8 to 56 fermions held together by springs and Coulomb repulsion

N identical fermions move in the three-dimensional continuum at zero total momentum, with H = Σpᵢ²/2m + Σv(rᵢⱼ) over all pairs and v(r) = r² + 0.5/r. Units are ħ = m = 1. They have four spin states. Bound the bottom E of the spectrum when these hold 2 + 2 + 2 + 2, 4 + 4 + 4 + 3, 7 + 7 + 7 + 7 or 14 + 14 + 14 + 14 particles.

Bounds are rounded outwards (lower ones down, upper ones up), with each boson energy in the summary rounded up. Gaps come from the printed numbers.

Pairs. At zero total momentum H is the sum over pairs of ap² + v with a = 2/N (Hall–Post), so an even pair is above that operator's lowest even level, and an odd pair above its lowest odd one. Even pairs outnumber odd ones by at most Σ(column − row) over the Young diagram whose columns are the spin populations.
Stars. H is also half the sum, over each choice of a central particle, of the others moving independently around it in ap² + v with a = 1/(N − 1) (Lévy-Leblond). They must fill its levels by Pauli's rule. Let Fₙ be the sum of the lowest n states; labels such as 1p count the levels within a partial wave. A spin state with n particles then contributes [(N − n)Fₙ + nFₙ₋₁]/2.
Upper bounds come from determinants of oscillator orbitals, the lowest being exp(−r²/2s), filled in the order x, y, z, xx, xy, xz, yy, …. With Q quanta, their internal kinetic energy is (Q + (3/2)(N − 1))/2s, and their potential energy is a sum of Talmi integrals Iₖ, the means of v in the densities r²ᵏ exp(−r²/2s). As v is convex in r², any tangent α + λr² lies below it, and that solvable problem bounds E from the same side (envelope theory).

N = 2 + 2 + 2 + 2. At a = 1/4 the even and odd levels are at least 2.230 and 3.015. The diagram gives 8, so at least 10 of the 28 pairs are odd, and E ≥ 18 × 2.230 + 10 × 3.015 ≥ 70.29. At a = 1/7 the lowest states are at or above 1.940 (1s) and 2.472 (1p ×3), so E ≥ 12 F₂ + 4 F₁ = 12 × 4.412 + 4 × 1.940 ≥ 60.70. The determinant has Q = 4 and ⟨H⟩ = 7.25/s + (33/2)I₀ + 7I₁ + (9/2)I₂. At s = 0.29, I₀, I₁, … ≈ 1.611, 1.944, 2.425, so ⟨H⟩ ≈ 25.00 + 51.10 and E ≤ 76.10. The tangent at r = 1.08 has α ≈ 0.69444 and λ ≈ 0.80154, so E ≥ 28α + 14.5√(16λ) ≥ 71.37.

N = 4 + 4 + 4 + 3. At a = 2/15 the even and odd levels are at least 1.911 and 2.417. The diagram gives 0, so on average at least 52.5 of the 105 pairs are odd, and E ≥ 52.5 × 1.911 + 52.5 × 2.417 ≥ 227.2. At a = 1/14 the lowest states are at or above 1.697 (1s) and 2.009 (1p ×3), so E ≥ 16.5 F₄ + 12 F₃ + 1.5 F₂ = 16.5 × 7.724 + 12 × 5.715 + 1.5 × 3.706 ≥ 201.5. The determinant has Q = 11 and ⟨H⟩ = 16/s + (165/4)I₀ + 45I₁ + (75/4)I₂. At s = 0.222, I₀, I₁, … ≈ 1.513, 1.674, 2.006, so ⟨H⟩ ≈ 72.1 + 175.4 and E ≤ 247.5. The tangent at r = 0.985 has α ≈ 0.7614 and λ ≈ 0.7384, so E ≥ 105α + 32√(30λ) ≥ 230.5.

N = 7 + 7 + 7 + 7. At a = 1/14 the even and odd levels are at least 1.697 and 2.009. The diagram gives −42, so at least 210 of the 378 pairs are odd, and E ≥ 168 × 1.697 + 210 × 2.009 ≥ 706.9. At a = 1/27 the lowest states are at or above 1.545 (1s), 1.723 (1p ×3) and 1.987 (1d ×5), so E ≥ 42 F₇ + 14 F₆ = 42 × 12.675 + 14 × 10.688 ≥ 681.9. The determinant has Q = 36 and ⟨H⟩ = 38.25/s + (3387/32)I₀ + (1207/8)I₁ + (653/16)I₂ + (403/8)I₃ + (963/32)I₄. At s = 0.167, I₀, I₁, … ≈ 1.4772, 1.4858, 1.6897, 1.9493, 2.2337, so ⟨H⟩ ≈ 229.04 + 614.90 and E ≤ 844.0. The tangent at r = 0.949 has α ≈ 0.7903 and λ ≈ 0.7075, so E ≥ 378α + 76.5√(56λ) ≥ 780.2.

N = 14 + 14 + 14 + 14. At a = 1/28 the even and odd levels are at least 1.538 and 1.710. The diagram gives −280, so at least 910 of the 1540 pairs are odd, and E ≥ 630 × 1.538 + 910 × 1.710 ≥ 2525. At a = 1/55 the lowest states are at or above 1.433 (1s), 1.526 (1p ×3), 1.678 (1d ×5) and 1.865 (1f ×7), so E ≥ 84 F₁₄ + 28 F₁₃ = 84 × 23.726 + 28 × 21.861 ≥ 2605. The determinant has Q = 108 and ⟨H⟩ = 95.25/s + ⟨V⟩. At s = 0.124, ⟨H⟩ ≈ 768 + 2421 and E ≤ 3189. The tangent at r = 0.898 has α ≈ 0.8352 and λ ≈ 0.6548, so E ≥ 1540α + 190.5√(112λ) ≥ 2917.

Summary. The first bound puts every pair in the even level. The gap is between the best lower bound and the upper one, relative to the trial state's kinetic energy.
N | no Pauli rule | parity | stars | envelope | upper bound | gap
2 + 2 + 2 + 2 | 62.44 | 70.29 | 60.70 | 71.37 | 76.10 | 19% (envelope)
4 + 4 + 4 + 3 | 200.6 | 227.2 | 201.5 | 230.5 | 247.5 | 24% (envelope)
7 + 7 + 7 + 7 | 641.4 | 706.9 | 681.9 | 780.2 | 844.0 | 28% (envelope)
14 + 14 + 14 + 14 | 2368 | 2525 | 2605 | 2917 | 3189 | 35% (envelope)
Subtracting the energy of a Gaussian state of as many bosons proves that antisymmetry costs at least 71.37 − 63.03 = 8.34 for N = 8, 230.5 − 204.5 = 26.0 for N = 15, 780.2 − 663.1 = 117.1 for N = 28 and 2917 − 2504 = 413 for N = 56.